A renormalized lower bound for a spin-½ chain with XXZ, XZ and Z terms

Each site n ∈ ℤ has a spin ½, with Pauli matrices Xₙ, Yₙ, Zₙ, and

H = Σₙ [XₙXₙ₊₁Zₙ₊₂ + 2 XₙZₙ₊₁ − 0.25 Zₙ].

Bound the ground-state energy per site, e, by consistent marginals that a matrix-product tensor compresses.

Bounds are rounded outwards (lower ones down, upper ones up). Gaps come from the printed numbers.

Take the matrix-product state with A(↑) = [[4, −4], [4, 1]] and A(↓) = [[8, 2], [−2, −1]]. On the entries 11, 12, 22 of a symmetric M, its transfer map M → ΣAMAᵀ is [[80, 0, 20], [0, −24, −6], [20, 12, 2]], with leading eigenvalue 39 + 3√233 ≈ 84.79. Contracting with the left and right fixed points [[0.807, 0.011], [0.011, 0.193]] and [[0.807, −0.011], [−0.011, 0.193]] (shown rounded) gives ⟨XₙXₙ₊₁Zₙ₊₂⟩ = −0.40772, ⟨XₙZₙ₊₁⟩ = −0.58867 and ⟨Zₙ⟩ = −0.45276, so e ≤ −1.4718. Bond dimension χ = 48 gives e ≤ −1.48854. The best product state found has −1.25750, which puts the correlation energy at about 0.23104. Gaps to −1.48854, in brackets below, are fractions of that.

Minimizing the energy over density matrices of a window whose left and right marginals agree gives e ≥ −1.829 on 3 sites (147%), −1.590 on 4 (44%), −1.540 on 5 (22%), −1.499 on 6 (4.5%) and −1.4974 on 7 (3.8%), the last in 3 s.

Beyond six sites, keep only ω = (1⊗W⊗1)ρ(1⊗W⊗1)ᵀ, of side 4χ², where W sends the inner spins to the product of their matrices: ↑↑ → [[0, −20], [20, −15]], ↑↓ → [[40, 12], [30, 7]], ↓↑ → [[40, −30], [−12, 7]], ↓↓ → [[60, 14], [−14, −3]], and so on. If R and L multiply in one more spin's matrix on the right and on the left, the next length's ω′ ⪰ 0 has tr_right ω′ = (1⊗R)ω(1⊗R)ᵀ and tr_left ω′ = (L⊗1)ω(L⊗1)ᵀ. The true state meets all these conditions whatever the tensor, so each entry below is a lower bound on e. A column ends when it stalls, closes the gap or grows costly.

sites | side of ρ | the tensor above | a χ = 3 tensor with energy −1.4868 | a χ = 4 tensor with energy −1.48765
8 | 256 | −1.4968 (3.6%), 0.4 s | −1.4917 (1.4%), 0.9 s | −1.4910 (1.1%), 5 s
12 | 4096 | −1.4963 (3.4%), 0.6 s | −1.4907 (0.93%), 2 s | −1.48954 (0.43%), 18 s
16 | 65536 | −1.4963 (3.4%), 0.8 s | −1.4907 (0.93%), 4 s | −1.48943 (0.39%), 32 s
24 | 2²⁴ | not run | not run | −1.48943 (0.39%), 64 s

Compression leaves a gap of 0.00089 at best in this table, 10 times smaller than the 0.00886 of seven full sites. A random χ = 2 tensor gives −1.4983 (4.2%) on 12 sites. Altogether −1.48943 ≤ e ≤ −1.48854. The lower bound comes from the table's entry for 24 sites and χ = 4, and the upper from the state with χ = 48, by separate certificates that are not printed.

uncertified mean | optimum on 24 sites, χ = 4 | a trial state of large χ
XₙXₙ₊₁Zₙ₊₂ | −0.3978 | −0.3992
XₙZₙ₊₁ | −0.5960 | −0.5967
Zₙ | −0.4011 | −0.4159